Bounds on the magnetization curve of the spin-1 Heisenberg antiferromagnet on the stacked triangular lattice, J = (1, 1/2)

Spins 1 sit on the infinite stacked triangular lattice (identical layers directly above each other). Its 3D cell has one site (A), and A(1,0,0) is A shifted by (1,0,0) cells. Each cell's four bonds form two symmetry classes:
class 1, J₁ = 1: A–A(1,0,0), A–A(0,1,0), A–A(1,−1,0) (in a layer, making sheets)
class 2, J₂ = 1/2: A–A(0,0,1) (between layers, making chains)
H = Σ J Sᵢ·Sⱼ − h Σ Sᶻᵢ counts each bond once, with ħ = 1. Bound the ground-state energy per site e at every h ≥ 0, and the field h* at which all spins become polarized.

Decimal bounds and ranges are rounded outwards (lower ends down, upper ends up). Gaps come from the rounded bounds.

Let c₁, c₂ be the mean of ⟨S·S⟩ over each class, and m that of ⟨Sᶻ⟩. Then e = 3c₁ + (1/2)c₂ − hm. A piece with total spin T has Tᶻ ≤ T, so any rising line under its levels, plotted against T, is an operator inequality in Tᶻ. Averaged over the piece's symmetry copies, it holds for these means in any state. S₁, S₂, … are a piece's spins as listed, and a sum of spins shares its letter with its quantum number.

The bond A–A(1,0,0) has levels −2, −1, 1 at T = 0, 1, 2, so c₁ ≥ max[−2, 2m − 2, 4m − 3].
The bond A–A(0,0,1) likewise gives c₂ ≥ max[−2, 2m − 2, 4m − 3].
(a) On the triangle {A, A(1,0,0), A(0,1,0)}, T = S₁+S₂+S₃ gives S₁·S₂ + S₁·S₃ + S₂·S₃ = (1/2)T(T+1) − 3. Its lowest level for each T is −3, −2, 0, 3 at T = 0, 1, 2, 3, and Tᶻ averages to 3m. So
  3c₁ ≥ max[−3, 3m − 3, 6m − 4, 9m − 6].
(b) On the 5-site piece {A, A(0,0,1), A(1,0,0), A(0,1,0), A(1,−1,0)}, K = S₄+S₅, L = S₃+K, M = S₂+L and T = S₁+M give 2S₁·M + S₃·K = T(T+1) − M(M+1) + (1/2)L(L+1) − (1/2)K(K+1) − 3. Its lowest level for each T is −7, −9, −9, −8, 0, 10 at T = 0, 1, 2, 3, 4, 5, and Tᶻ averages to 5m. So
  8c₁ + 2c₂ ≥ max[−9, 5m − 11, 40m − 32, 50m − 40].

Minimizing e under these, with c₁ ≤ 1, c₂ ≤ 1 and |m| ≤ 1, gives a broken line:
h | optimal c₁, c₂ | optimal m | e ≥
0 to 1 | −1, −1/2 | 0 | −13/4
1 to 4 | −3/4, −3/2 | 1/4 | −3 − (1/4)h
4 to 7 | −2/3, −4/3 | 1/3 | −8/3 − (1/3)h
7 to 8 | −1/3, −1 | 1/2 | −3/2 − (1/2)h
8 to 11 | 0, −1/3 | 2/3 | −1/6 − (2/3)h
above 11 | 1, 1 | 1 | 7/2 − h
As e is concave in h, and its slope is at least −1, only the corners need proof, each by a positive combination of the inequalities. For example:
  h = 0: e = c₁ + (1/2)(4c₁ + c₂) ≥ −1 − 9/4 = −13/4
  h = 7: e = (1/2)(c₂ − 2m) + 3(c₁ − 2m) ≥ −1 − 4 = −5
  h = 11: e = (1/2)(c₂ − 4m) + 3(c₁ − 3m) ≥ −3/2 − 6 = −15/2

Trial states give upper bounds. In the cone state the spins have an azimuth advancing by 120°, 240° and 180° per cell along the axes, and one polar angle θ. So e ≤ −2 sin²θ + (7/2) cos²θ − h cos θ, which is least at cos θ = (1/11)h, up to 1.
State 1 has all spins up: c₁ = 1, c₂ = 1 and m = 1, so e ≤ 7/2 − h.

The pieces are added one at a time below. Gaps are relative to 2.000, the size of the trial energy at h = 0. The last column is what the inequalities allow once e is at most the trial energy, before that is rounded.
h | e ≥ from bonds | with (a) | with (b) | e ≤ | gap | m over its saturated value
0 | −7.000 | −4.000 | −3.250 | −2.000 (cone) | 63% | ≤ 0.43
2 | −7.000 | −4.000 | −3.500 | −2.181 (cone) | 66% | ≤ 0.56
4 | −7.000 | −4.000 | −4.000 | −2.727 (cone) | 64% | ≤ 0.69
6 | −7.000 | −4.667 | −4.667 | −3.636 (cone) | 52% | 0.07 to 0.78
8 | −7.500 | −5.500 | −5.500 | −4.909 (cone) | 30% | 0.23 to 0.87
10 | −8.500 | −6.834 | −6.834 | −6.545 (cone) | 14% | 0.52 to 0.96

Above h = 11 the lower bound equals the polarized state's energy, so h* ≤ 11. The cone is lower than that state up to h = 11. So h* = 11 exactly.